SU(2) fermions at fillings 1/5, 3/5 and 3/2 of the n = 2 Landau level, with dipolar repulsion

Fermions with two degenerate flavours on the infinite plane are confined to the n = 2 Landau level, with ν particles per flux quantum. Lengths are in magnetic lengths. Parallel dipoles stand side by side in a frozen Gaussian transverse state with oscillator length 0.15. The net contact term is tuned to zero, and the rest falls as 1/r³. The pair potential is v(r) = (4/√π) ∫₀^∞ s² exp(−s²r²) ds/(1 + 0.045s²)^(3/2). The level's form factor is F = 1 − x + (1/8)x², with x = k². We bound ε, the least interaction energy per particle less the uniform mean field, over all flavour states, in this projected model.

Bounds are rounded outwards: lower ones and their terms down, and upper ones (the trial states' energies) up. Gaps and percentages come from the printed numbers.

The guiding centres Rⱼ have a structure factor s = ⟨|Σⱼ exp(ik·Rⱼ)|²⟩/N ≥ 0, averaged over angles and without the mean density's peak. Write x = k² and [f] = ∫s f exp(−x/2) dx. A particle has on average aₘ = 2ν − 2(−1)ᵐ + [Lₘ] ≥ 0 partners of relative angular momentum m, with Laguerre's Lₘ(x). Swapping a pair's flavours gives −(−1)ᵐ, so the SU(2) generators' structure factor, also nonnegative, has moments [Lₘ]′ = 3 − (3/2)aₘ for even m and −3 + (1/2)aₘ for odd m. Pairs of holes can't be negative in number either, so aₘ ≥ 12 − 12/ν for odd m and 4 − 4/ν for even m. With U = (1 − x + (1/8)x²)² v̂/(4π), ε = ε₀ + [U]/2, where ε₀ = −½∫U exp(−x/2) dx = −1.67647, rounded down. Since s ≥ 0, any W ≤ U has [W] ≤ [U], and any Y ≥ 0 has [Y] ≥ 0. A certificate is a W whose moment the constraints bound from below. Interval arithmetic proves each inequality for all x > 0.

ν = 1/5.
W = 0.6775L₀ + 0.411L₂ + 0.082L₃ + 0.595L₄ + 0.064L₅ = 1.8295 − 3.768x + 4.867x²/2 − 3.102x³/6 + 0.915x⁴/24 − 0.064x⁵/120 ≤ U
Y = 0.001L₀ ≥ 0

x | 0.5 | 1.3 | 2.5 | 4 | 5.4 | 7 | 9.5 | 13.5
U | 0.659 | 0.017 | 1.033 | 1.860 | 1.004 | 0.026 | 12.03 | 150
W | 0.492 | 0.015 | 0.978 | 1.819 | 1.003 | −0.062 | 11.66 | 150
Y | 0.001 | 0.001 | 0.001 | 0.001 | 0.001 | 0.001 | 0.001 | 0.001

So [W] − [Y]′ = 3.072 − 3.659ν + 0.679a₀ + 0.411a₂ + 0.082a₃ + 0.595a₄ + 0.064a₅, and ε ≥ −1.6765 + 1.1701 = −0.5064.

ν = 3/5.
W = 0.54L₀ + 0.35L₂ + 0.54L₄ + 0.04L₅ = 1.47 − 3.06x + 3.99x²/2 − 2.56x³/6 + 0.74x⁴/24 − 0.04x⁵/120 ≤ U

x | 0.5 | 1.2 | 2.4 | 4 | 8.1 | 9.6 | 15 | 20.3
U | 0.659 | 0.001 | 0.929 | 1.860 | 1.960 | 13.23 | 274 | 1290
W | 0.387 | −0.003 | 0.715 | 1.395 | 1.933 | 13.17 | 272 | 1280

So [W] = 2.78 − 2.94ν + 0.54a₀ + 0.35a₂ + 0.54a₄ + 0.04a₅, and ε ≥ −1.6765 + 0.5080 = −1.1685.

ν = 3/2. Use the same certificate.

So [W] ≥ 0.43666 + 0.54(a₀ − 4/3) + 0.35(a₂ − 4/3) + 0.54(a₄ − 4/3) + 0.04(a₅ − 4), and ε ≥ −1.67647 + 0.21833 = −1.45814.

Upper bounds come from Hartree–Fock states with full flavours and one partly filled. Uniform occupation f of a flavour gives its particles fε₀. Each crystal starts as named and is iterated towards self-consistency, which changes its pattern where marked. One crystal that converged poorly is left out.

State | ν = 1/5 | ν = 3/5 | ν = 3/2
uniform occupation | −0.335 | −1.005 | −1.3970
stripes | −0.421 (period 5.8) | −1.067 (period 6.2) | −1.4240 (period 6.3)
triangular Wigner crystal | −0.433 | – | −1.4089 (relaxed to another pattern)
triangular crystal of 2-particle bubbles | −0.436 | −1.058 (of holes) | −1.4118
triangular crystal of 3-particle bubbles | −0.373 | −1.069 (of holes) | −1.4205
triangular crystal of 4-particle bubbles | – | −1.057 (of holes) | −1.4198

Optimized lower bounds follow, first from the pair constraints up to a given m, and last with one group of them left out.

Constraints | ν = 1/5 | ν = 3/5 | ν = 3/2 | Time
s ≥ 0 alone | −1.677 | −1.677 | −1.6765 | –
m ≤ 1 | −1.677 | −1.677 | −1.6765 | 0.1 s
m ≤ 3 | −1.677 | −1.677 | −1.6765 | 0.1 s
m ≤ 5 | −0.504 | −1.162 | −1.4559 | 0.1 s
m ≤ 7 | −0.485 | −1.162 | −1.4559 | 0.1 s
m ≤ 11 | −0.485 | −1.161 | −1.4556 | 0.2 s
m ≤ 15 | −0.484 | −1.161 | −1.4556 | 0.2 s
m ≤ 19 | −0.484 | −1.161 | −1.4556 | 0.3 s
m ≤ 19 without aₘ ≥ 0 | −1.677 | −1.677 | −1.4556 | –
m ≤ 19 without the flavour channel | −0.484 | −1.161 | −1.4556 | –
m ≤ 19 without hole pairs | – | – | −1.6765 | –

With gaps relative to the best trial energy:
At ν = 1/5, −0.484 ≤ ε ≤ −0.436 (11%); at maximal polarization, the pair constraints of the one partly filled flavour give ε ≥ −0.483.
At ν = 3/5, −1.161 ≤ ε ≤ −1.069 (8.6%); at maximal polarization, the pair constraints of the one partly filled flavour give ε ≥ −1.131.
At ν = 3/2, −1.4556 ≤ ε ≤ −1.4240 (2.2%); at maximal polarization, the pair constraints of the one partly filled flavour give ε ≥ −1.4527.

The first amplitudes at the relaxations' optima are uncertified, and 0 means under 0.0005.

m | 0 | 1 | 2 | 3 | 4 | 5 | 6 | 7
pseudopotential Vₘ | 0.871 | 0.129 | 0.521 | 0.166 | 0.666 | 0.115 | 0.0421 | 0.0225
ν = 1/5: aₘ with pair constraints | 0 | 0 | 0 | 0 | 0 | 0 | 0 | 0
in the best trial state | 0 | 1.00 | 0 | 0.004 | 0 | 0.04 | 0 | 0.20
ν = 3/5: aₘ with pair constraints | 0 | 2.53 | 0 | 1.15 | 0 | 0 | 4.67 | 0.28
in the best trial state | 0 | 2.36 | 0 | 1.91 | 0 | 2.00 | 0 | 2.34
ν = 3/2: aₘ with pair constraints | 1.33 | 4.73 | 1.33 | 4.09 | 1.33 | 4.00 | 2.66 | 4.28